A particle in a polyomino of 15 squares with one partition

· A B C D
E F G H I
J K L · ·
M N O · ·

A to O are unit squares. A wall of zero thickness stands between M and N. Bound the lowest eigenvalue λ of the continuum −∇² in the lettered region, with ψ = 0 on its walls. Is the five-point finite-difference eigenvalue a bound here?

Bounds are rounded outwards (lower ones down, upper ones up). Gaps and percentages come from the printed bounds.

Enlarging the region lowers λ, so the enclosing 5×4 box gives λ ≥ π²(1/25 + 1/16) ≥ 1.011. Rounding it into a disc of the same area 15 also lowers it (Faber–Krahn), so λ ≥ 2.4048²π/15 ≥ 1.211. Along a wall-to-wall chord of length ℓ, the kinetic energy is at least π²/ℓ² per unit probability. Summed over the axis-parallel chords through a point, 1/ℓ² is 1/25 + 1/16 = 41/400 in F and G; 1/16 + 1/16 = 1/8 in A and B; 1/25 + 1/9 = 34/225 in E; 1/16 + 1/9 = 25/144 in K and L; 1/9 + 1/9 = 2/9 in J; 1/25 + 1/4 = 29/100 in H and I; and no less in C, D, M, N and O. So λ ≥ 41π²/400 ≥ 1.011.

The inscribed 4×2 rectangle ABCDFGHI gives λ ≤ 5π²/16 ≤ 3.085. A better trial state mixes the normalized ground states of three rectangles, each extended by zero: u₁ on ABCDFGHI (4×2, level 3.085), u₂ on ABFGKLNO (2×4, level 3.085) and u₃ on EFGJKL (3×2, level 3.565). Where they overlap, (∫uᵢuⱼ, ∫∇uᵢ·∇uⱼ) is (0.360, 0.445) for u₁u₂; (0.140, −0.385) for u₁u₃; (0.687, 1.18) for u₂u₃. These are rounded to the safe side, and ψ = 5u₁ + 4u₂ + 4u₃ has ∫ψ² ≥ 98.984 and ∫|∇ψ|² ≤ 223.685, so λ ≤ 2.260.

Hersch's method gives each shared edge its own number p, and adds p∫ψ² over that edge to the energy on one side and −p∫ψ² on the other, which changes nothing in total. Each square then separates into intervals with these Robin coefficients at their ends (∞ at walls), and λ is at least the lowest square's level. The table gives each interval's two coefficients and its ground state, with rounded constants and coordinates measured within the square, and adds up the exact levels, each rounded down.

square | x ends: ground state | y ends: ground state | level ≥
A | (∞, −0.2): sin(1.43x) | (−1.1, ∞): sinh(0.553(1−y)) | 2.050 − 0.307 = 1.743
B | (0.2, 0.5): cos(0.802x − 0.24) | (−0.6, ∞): sin(1.05(1−y)) | 0.643 + 1.108 = 1.751
C | (−0.5, 1.2): sin(0.285(1−x) + 0.23) | (−0.3, ∞): sin(1.35(1−y)) | 0.080 + 1.829 = 1.909
D | (−1.2, ∞): sinh(0.790(1−x)) | (0.1, ∞): sin(1.63(1−y)) | −0.625 + 2.663 = 2.038
E | (∞, −1.2): sinh(0.790x) | (0, ∞): cos(πy/2) | −0.625 + 2.467 = 1.842
F | (1.2, 0.1): cos(0.985x − 0.88) | (0, 1.1): cos(0.890y) | 0.969 + 0.792 = 1.761
G | (−0.1, 1.1): cos(0.812x + 0.12) | (0.6, 0.6): cos(1.04y − 0.52) | 0.659 + 1.089 = 1.748
H | (−1.1, 1.1): exp(−1.1x) | (∞, 0.3): sin(1.74y) | −1.210 + 3.032 = 1.822
I | (−1.1, ∞): sinh(0.553(1−x)) | (∞, −0.1): sin(1.50y) | −0.307 + 2.263 = 1.956
J | (∞, −0.8): sin(0.759x) | (2.8, 0): cos(1.17(1−y)) | 0.576 + 1.377 = 1.953
K | (0.8, 0.2): cos(0.926x − 0.71) | (1.4, 0): cos(0.967(1−y)) | 0.856 + 0.934 = 1.790
L | (−0.2, ∞): sin(1.43(1−x)) | (0.8, −0.6): sinh(0.513y + 0.76) | 2.050 − 0.263 = 1.787
M | (∞, ∞): sin(πx) | (∞, −2.8): sinh(2.78y) | 9.869 − 7.720 = 2.149
N | (∞, 0.5): sin(1.84x) | (∞, −1.4): sinh(1.14y) | 3.373 − 1.301 = 2.072
O | (−0.5, ∞): sin(1.17(1−x)) | (∞, −0.8): sin(0.759y) | 1.358 + 0.576 = 1.934

Hence λ ≥ 1.743, set by A. Subdividing tightens this. Each row below uses the optimal p on its grid for the lower bound, and Rayleigh–Ritz with piecewise biquadratic functions for the upper one. Graded parts grow as 1:3:5:… from both ends.

parts per side | numbers p | functions | lower | upper | gap/upper | time
1 | 20 | 41 | 1.797 | 2.011 | 11% | 8 ms
2 equal | 100 | 201 | 1.870 | 1.986 | 5.8% | 20 ms
4 equal | 440 | 881 | 1.917 | 1.975 | 2.9% | 50 ms
8 equal | 1840 | 3681 | 1.943 | 1.971 | 1.4% | 0.2 s
8 graded | 1840 | 3681 | 1.953 | 1.968 | 0.76% | 0.2 s
16 graded | 7520 | 15041 | 1.9622 | 1.9663 | 0.21% | 1.1 s

The certificate's 1.743 closes 70% of the gap between Faber–Krahn's 1.211 and the upper bound 1.9663.

On a box, the five-point Laplacian always underestimates λ. On this region it gives, in floating point:

spacing | inner points | eigenvalue | verdict
1/2 | 41 | 2.0704 | too high
1/3 | 106 | 2.0393 | too high
1/4 | 201 | 2.0212 | too high
1/6 | 481 | 2.0022 | too high
1/8 | 881 | 1.9926 | too high
1/12 | 2041 | 1.9831 | too high
1/16 | 3681 | 1.9785 | too high
1/24 | 8401 | 1.9740 | too high

So it is not a lower bound here.